The saturation field of the periodic Anderson model on the Union Jack lattice

Spin-½ electrons move on an infinite two-dimensional lattice with sites A and B in each cell. Each site i also has a second orbital, labelled i′. Each cell's bonds, with the far end's cell offset in brackets, are of two types:
  α (half-diagonals): A–B, B–A(1,0), B–A(0,1), B–A(1,1), with t = 1
  β (sides): A–A(1,0), A–A(0,1), with t = 0.5
Coordination numbers are 8 for A, and 4 for B.

  H = −Σ_bonds t T_ij + Σ_sites [U₂ d_i′ + ε′ n_i′ − v T_ii′],

with T_ij = Σ_σ (c†_iσ c_jσ + h.c.), n_i = n_i↑ + n_i↓ and d_i = n_i↑ n_i↓. Here U₂ = 6, ε′ = −3 and v = 0.75. There are n = 2 electrons per site, or 4 per cell. A field adds −ω times the total Sᶻ. What is the least ω = ω_c at which the state with all spins up is a ground state?

Bounds are rounded outwards (lower ones down, upper ones up), and Lanczos's values of Δ up. Percentages come from the printed bounds.

A lower bound on ω_c. The polarized state cannot hop, and is an eigenstate of H with energy −3 per site. If one flipped spin changes H by Δ, a dilute gas of them wins for ω < −Δ. Apply S⁻_A − S⁻_B, summed over the cells R with phase exp(ik·R) at k = (0, 0). Lanczos's recursion from this state has the diagonal elements 0, 27/137, ≈0.22587, ≈0.57094, ≈0.39160 and squared couplings 17.125, ≈23.112, ≈18.671, ≈21.315. Numbers marked ≈ are rounded from exact fractions, which the later steps use. Two vectors give Δ = 27/274 − √(729/75076 + 17.125) ≤ −4.0408, and further ones −6.1809, −7.0391 and −7.5069.
A larger basis has every configuration, up to translation, that H reaches in a few steps from a flip within one site. With 152 of them, the lowest Δ is about −7.173 at k = (0, 0), −6.712 at (0, π/2), −5.350 at (0, π), −6.782 at (π/3, π/3), −5.925 at (2π/3, 2π/3), −5.604 at (π, π/2) and −5.992 at (π, π). At k = (0, 0) the proved bounds are:
steps | configurations | ω_c is at least
1 | 44 | 5.2023
2 | 152 | 7.1727
3 | 328 | 7.7341
4 | 568 | 7.9792
5 | 872 | 8.1100
The flip can also fall apart. A hole at k = (0, 0) changes H by at most −3.2136, and a distant down electron at k = (0, 0) by at most −5.1917, so ω_c ≥ 8.4053, which is better.

An upper bound. Spread the terms of one cell of H − ωSᶻ − μ Σ (n_i + n_i′) over equivalent places in a cluster operator h, or in several (I, II, …). The whole is then a positive sum of symmetric copies of these, so if all spins up is lowest in each, it is an exact ground state. The table has the least ω for which this was proved, with each type of term's total shared equally and with the shares optimized. In equal sharing, each of several clusters counts once for every symmetric copy that it has per cell. Sites are named by position, so B10 is site B of cell (1,0).
row | sites | bonds | equal weights | optimized | excess over 8.4053 | seconds
(a) | A00 B00; A00 A01 | 1α; 1β | 11.443 | 10.384 | 24% | 0.2
(b) | A00 B00 A01 | 2α 1β | 8.406 | 8.406 | 0.0083% | 0.3
(c) | B00 A01 B01 A11 | 4α 1β | 8.406 | 8.406 | 0.0083% | 6
(d) | A00 B00 A01 A10 | 3α 2β | 8.600 | 8.406 | 0.0083% | 16

Row (a), with sites numbered from 1 as listed, has bonds α 12 in I and β 12 in II. At ω = 10.39 and μ = 0, take
  h on I = −0.374 T_11′ − 0.75 T_22′ − 4 T_12 + 2.993 d_1′ + 6 d_2′ − 1.496 n_1′ − 3 n_2′ − 6.318 Sᶻ_1 − 5.187 Sᶻ_1′ − 10.39 Sᶻ_2 − 10.39 Sᶻ_2′.
  h on II = −0.376(T_11′ + T_22′)/2 − T_12 + 3.007(d_1′ + d_2′)/2 − 1.504(n_1′ + n_2′)/2 − 4.072(Sᶻ_1 + Sᶻ_2)/2 − 5.203(Sᶻ_1′ + Sᶻ_2′)/2.
All spins up has −20.6385 and −6.1415. With Sᶻ lower by ½, 1, 3/2, … the lowest levels exceed that by about 0.002, 0.004, 4.05, 5.22, 12.86, 15.55, 23.92, 32.29 on I; 0.0008, 0.001, 1.84, 2.59, 4.48, 5.19, 7.23, 9.28 on II. So ω_c ≤ 10.39. The table's 10.384 has a separate certificate, not shown, with less rounded coefficients.

Row (b) has bonds α 12 23, β 13. At ω = 8.41 and μ = −0.989, take
  h = −0.75(T_11′ + T_33′)/2 − 0.75 T_22′ − 4(T_12 + T_23)/2 − T_13 + 6(d_1′ + d_3′)/2 + 6 d_2′ − 2.011(n_1′ + n_3′)/2 − 2.011 n_2′ + 0.989(n_1 + n_3)/2 + 0.989 n_2 − 8.41(Sᶻ_1 + Sᶻ_3)/2 − 8.41(Sᶻ_1′ + Sᶻ_3′)/2 − 8.41 Sᶻ_2 − 8.41 Sᶻ_2′.
All spins up has −18.864. The levels exceed that by about 0.001, 0.003, 0.56, 3.63, 4.77, 7.81, 9.00, 12.65, 17.32, 20.97, 26.79, 33.64. So ω_c ≤ 8.41. The table's 8.406 has a separate certificate.

Result: 8.4053 ≤ ω_c ≤ 8.406. So no larger complex can lie more than 0.0007 per flip below the best of the trial states. The upper bound comes from the separate certificate for row (b).